Free energy of a sixteen-vertex model on the square lattice

Each edge of the infinite square lattice is empty (0) or carries a bond (1). A vertex has Boltzmann weight 3 with two bonds in line; 2 with two bonds at a right angle; 1 with four bonds; and is otherwise forbidden. Bound κ = lim Z^(1/N), where Z sums these weights on a rectangle of N vertices, with the outgoing edges free. The free energy per vertex is −kT ln κ.

Bounds are rounded outwards (lower ones down, upper ones up), and the gaps between them come from the printed numbers.

Let λₙ and μₙ be the growth factors of Z per row on an open strip and on a cylinder, with rows of n vertices. Building Z column by column instead uses a matrix S that is symmetric, because the weights are mirror symmetric. Rayleigh's principle for S, with half of a strip as trial vector, gives κ^(n−m) ≥ λₙ/λₘ for even m < n, and tr Sⁿ gives κⁿ ≤ μₙ for even n (Calkin–Wilf).

Each growth factor is the top eigenvalue of a transfer matrix T, in which a row stands for the n edges that lead to the next. Rows equivalent under spatial symmetry form one class. Entry (i, j) sums the weights of all rows of class j that can follow one of class i. Rows that are forbidden, or that nothing can follow, are left out.

With no vertices a row is one free edge, so λ₀ = 2.
Strip of 1, on 0, 1: T = [3 4; 4 4], so λ₁ = (7 + √65)/2 ≈ 7.5311.
Strip of 2, on 00, 01, 11: T = [9 12 8; 6 11 8; 8 16 10] has the characteristic factor x³ − 30x² + 35x + 50, so λ₂ ≈ 28.721.
Cylinder of 2, joined both ways round, on 00, 01, 11: T = [9 0 8; 0 11 0; 8 0 10] has the characteristic factor x² − 19x + 26, so μ₂ = (19 + √257)/2 ≈ 17.516.
Strip of 3, on 000, 001, 010, 011, 101, 111: T = [27 36 0 24 12 16; 18 21 12 34 6 16; 0 24 9 12 16 16; 12 34 6 19 16 20; 12 12 16 32 3 12; 16 32 16 40 12 28] maps (22, 20, 14, 20, 16, 27) to (2418, 2192, 1534, 2204, 1740, 2964), so 1740/16 ≤ λ₃ ≤ 2204/20. Numerically, λ₃ ≈ 109.77.
Cylinder of 3, on 000, 001, 011, 111: T = [27 0 36 0; 0 33 0 16; 12 0 35 0; 0 48 0 28] has the characteristic factor x² − 61x + 156, so μ₃ = (61 + √3097)/2 ≈ 58.325.
Strip of 4, on 0000, 0001, 0010, 0011, 0101, 0110, 0111, 1001, 1011, 1111: T = [81 108 0 72 0 36 48 36 48 32; 54 63 36 78 24 24 44 18 48 32; 0 36 63 42 42 0 48 24 44 32; 36 78 42 41 24 36 86 36 38 40; 0 24 42 24 41 12 50 12 38 24; 36 48 0 72 24 9 12 32 64 40; 24 44 48 86 50 6 43 32 64 56; 36 36 48 72 24 32 64 9 36 40; 24 48 44 38 38 32 64 18 43 24; 32 64 64 80 48 40 112 40 48 82] maps (39, 34, 25, 37, 20, 28, 36, 32, 29, 50) to (16375, 14338, 10565, 15461, 8396, 11744, 15210, 13504, 12057, 20868), so 12057/29 ≤ λ₄ ≤ 10565/25. Numerically, λ₄ ≈ 419.74.
Cylinder of 4, on 0000, 0001, 0011, 0101, 0111, 1111: T = [81 0 144 0 0 32; 0 99 0 0 92 0; 36 0 113 24 0 40; 0 0 48 41 0 24; 0 92 0 0 107 0; 32 0 160 48 0 82] has the characteristic factor x⁴ − 317x³ + 21465x² − 343615x + 1036706, so μ₄ ≈ 230.13.

Each eigenvalue lies between a Rayleigh quotient and the largest ratio (Tv)ᵢ/vᵢ of a positive vector (Collatz–Wielandt), and what follows uses those enclosures unrounded, or the exact values. The table skips some odd n, takes the best m, and gives the least gap so far in ln κ over the estimated entropy, Δ ≈ 0.50 per vertex.
n | m | κ ≥ | κ ≤ | gap/Δ | time
1 | 0 | 3.7655 | – | – | <0.01 s
2 | 0 | 3.7895 | 4.1852 | 20% | <0.01 s
3 | 2 | 3.8218 | – | 18% | <0.01 s
4 | 2 | 3.8228 | 3.8949 | 3.7% | <0.01 s
5 | 4 | 3.8247 | – | 3.6% | <0.01 s
6 | 4 | 3.8248 | 3.8465 | 1.1% | <0.01 s
8 | 6 | 3.8251 | 3.8330 | 0.41% | <0.01 s
10 | 8 | 3.8251 | 3.8284 | 0.17% | 0.01 s
12 | 10 | 3.8251 | 3.8266 | 0.078% | 0.05 s
14 | 12 | 3.82516 | 3.82580 | 0.033% | 0.2 s
16 | 14 | 3.82516 | 3.82547 | 0.016% | 1 s

The trial vector may also weight the states 0, 1 along each side of the strip: (6, 5) lifts √(λ₄/λ₂) from 3.82289 to 3.82325.

Altogether 1.341600 ≤ ln κ ≤ 1.341682. With all weights raised to the powers 1 ∓ 0.02, μ₁₆ gives κ ≤ 3.76221 and κ ≤ 3.89004. As ln κ is convex in that power, chords to κ ≥ 3.82516 bound its slope, the mean log weight per vertex: 0.829 ≤ ⟨ln w⟩ ≤ 0.841. So the entropy has 0.500 ≤ ln κ − ⟨ln w⟩ ≤ 0.513.